A four-state model of the dipole moment μ_z of nitroxyl, bounded by hand

Nitroxyl, HNO, lies in the yz plane, with z pointing from N to O and H on the +y side. It has N–H = 1.07 Å, N–O = 1.20 Å and ∠HNO = 109°. Take the Coulomb Hamiltonian Ĥ of 10 electrons (6 more are frozen) in 8 orbitals: 4a′² 5a′² 6a′² 1a″² 7a′² of Hartree–Fock (RHF) in cc-pVDZ, and the 3 virtual combinations closest to the STO-3G space. A is the dipole moment μ_z, Σqz over all charges q, about the centre of nuclear charge (in D).

Keep only the RHF determinant Φ and the normalized parts 1a″² → 2a″² of ĤΦ, 1a″ → 2a″ of AΦ and 6a′ 1a″ → 2a″ 9a′ of ĤΦ. In that order, rounding defines a finite model. With rows separated by semicolons, the energy above Φ's, in 0.01 Eh, is
H = [0, 19, 0, 18; 19, 77, 8, 18; 0, 8, 55, 4; 18, 18, 4, 153],
and A = −1.244 + 0.1B, with
B = [0, 0, 39, 0; 0, 21, 39, 0; 39, 39, 10, 26; 0, 0, 26, 13].
Enclose ⟨B⟩ in the lowest eigenvector ψ of H, whose eigenvalue is E₀. Bounds are rounded outwards.

The bounds on s² and 2sΔ, and the second proof's energy U, are rounded up before they are used. Widths and the percentage come from the printed numbers.

Without its first row and column, H has Gershgorin discs that start at 77 − 8 − 18 = 51, 55 − 8 − 4 = 43 and 153 − 18 − 4 = 131. By interlacing, its second eigenvalue is at least β = 43. The discs of B give −94 ≤ B ≤ 114. A trial vector with mean energy U and variance σ² is within an angle of ψ whose sine s obeys s² ≤ σ²/(σ² + (β − U)²). If B has mean b and variance Δ² in it, splitting ψ along and across it gives b − 2sΔ − s²(b + 94) ≤ ⟨B⟩ ≤ b + 2sΔ + s²(114 − b).

Φ itself has U = b = 0, σ² = 19² + 18² = 685 and Δ² = 39² = 1521. So s² ≤ 685/(685 + 43²) ≈ 0.271, 2sΔ ≤ 40.7, and ⟨B⟩ lies in [−67, 72].

First-order perturbation theory gives (1, −19/77, 0/55, −18/153), and 20 times that rounds to v = (20, −5, 0, −2). Then v·v = 429, Hv = (−131, −41, −48, −36) and Bv = (0, −105, 533, −26), so U = −2343/429 ≈ −5.4615, σ² = 22442/429 − U² ≈ 22.484, b = 577/429 ≈ 1.345 and Δ² = 295790/429 − b² ≈ 687.7. So s² ≤ 22.484/(22.484 + 48.462²) ≈ 0.00949, 2sΔ ≤ 5.11, and ⟨B⟩ lies in [−5, 8].

Correcting each entry but the first by its residual over H_ii − U gives (20, −5 + 68.3/82.5, 48/60.5, −2 + 46.9/158.5), and 5 times that rounds to v = (100, −21, 4, −9). Then v·v = 10538, Hv = (−561, 153, 16, 61) and Bv = (156, −285, 2887, −13), so U = −59798/10538 ≈ −5.674511, σ² = 342107/10538 − U² ≈ 0.26405, b = 33250/10538 ≈ 3.155 and Δ² = 8440499/10538 − b² ≈ 791.0. So s² ≤ 0.26405/(0.26405 + 48.675²) ≈ 0.000112, 2sΔ ≤ 0.596, and ⟨B⟩ lies in [2.5, 3.8].

A second proof needs no gap. If H + λB − L is positive, its mean in ψ gives λ⟨B⟩ ≥ L − E₀ ≥ L − U, with U = −5.6745 from the last v. Each L is just under the lowest eigenvalue of H + λB, found numerically, at the best of 12 round λ of each sign. For λ = 0.02 and L = −5.6262 that matrix is [5.6262, 19, 0.78, 18; 19, 83.0462, 8.78, 18; 0.78, 8.78, 60.8262, 4.52; 18, 18, 4.52, 158.8862]. Eliminating from the last row up, exactly but shown rounded, leaves [3.587, 16.9608, 0.26794; 16.9608, 81.007, 8.26794; 0.26794, 8.26794, 60.69761], then [3.58582, 16.92431; 16.92431, 79.88079], and finally 3.58582 − 16.92431²/79.88079 ≈ 8×10⁻⁵. All pivots are positive, so ⟨B⟩ ≥ (−5.6262 + 5.6745)/0.02 = 2.415.

For λ = −0.02 and L = −5.7402 that matrix is [5.7402, 19, −0.78, 18; 19, 82.3202, 7.22, 18; −0.78, 7.22, 60.5402, 3.48; 18, 18, 3.48, 158.4802]. Eliminating from the last row up, exactly but shown rounded, leaves [3.69578, 16.95558, −1.17525; 16.95558, 80.27578, 6.82475; −1.17525, 6.82475, 60.46378], then [3.67294, 17.08824; 17.08824, 79.50545], and finally 3.67294 − 17.08824²/79.50545 ≈ 0.0001. All pivots are positive, so ⟨B⟩ ≤ (−5.7402 + 5.6745)/(−0.02) = 3.285.

The second proof's interval is 1.5 times narrower than the first proof's best. Together they put ⟨B⟩ in [2.5, 3.285], and this model's ⟨A⟩ in [−0.994, −0.9155] D. Diagonalization (uncertified) gives E₀ = −5.6778, a second eigenvalue of 52.9 against β = 43, and ⟨B⟩ = 2.849, of whose size the width is 28%. With all ¹A′ states of these orbitals, ⟨A⟩ would be −0.92; the bounds cover neither the truncation nor the rounding.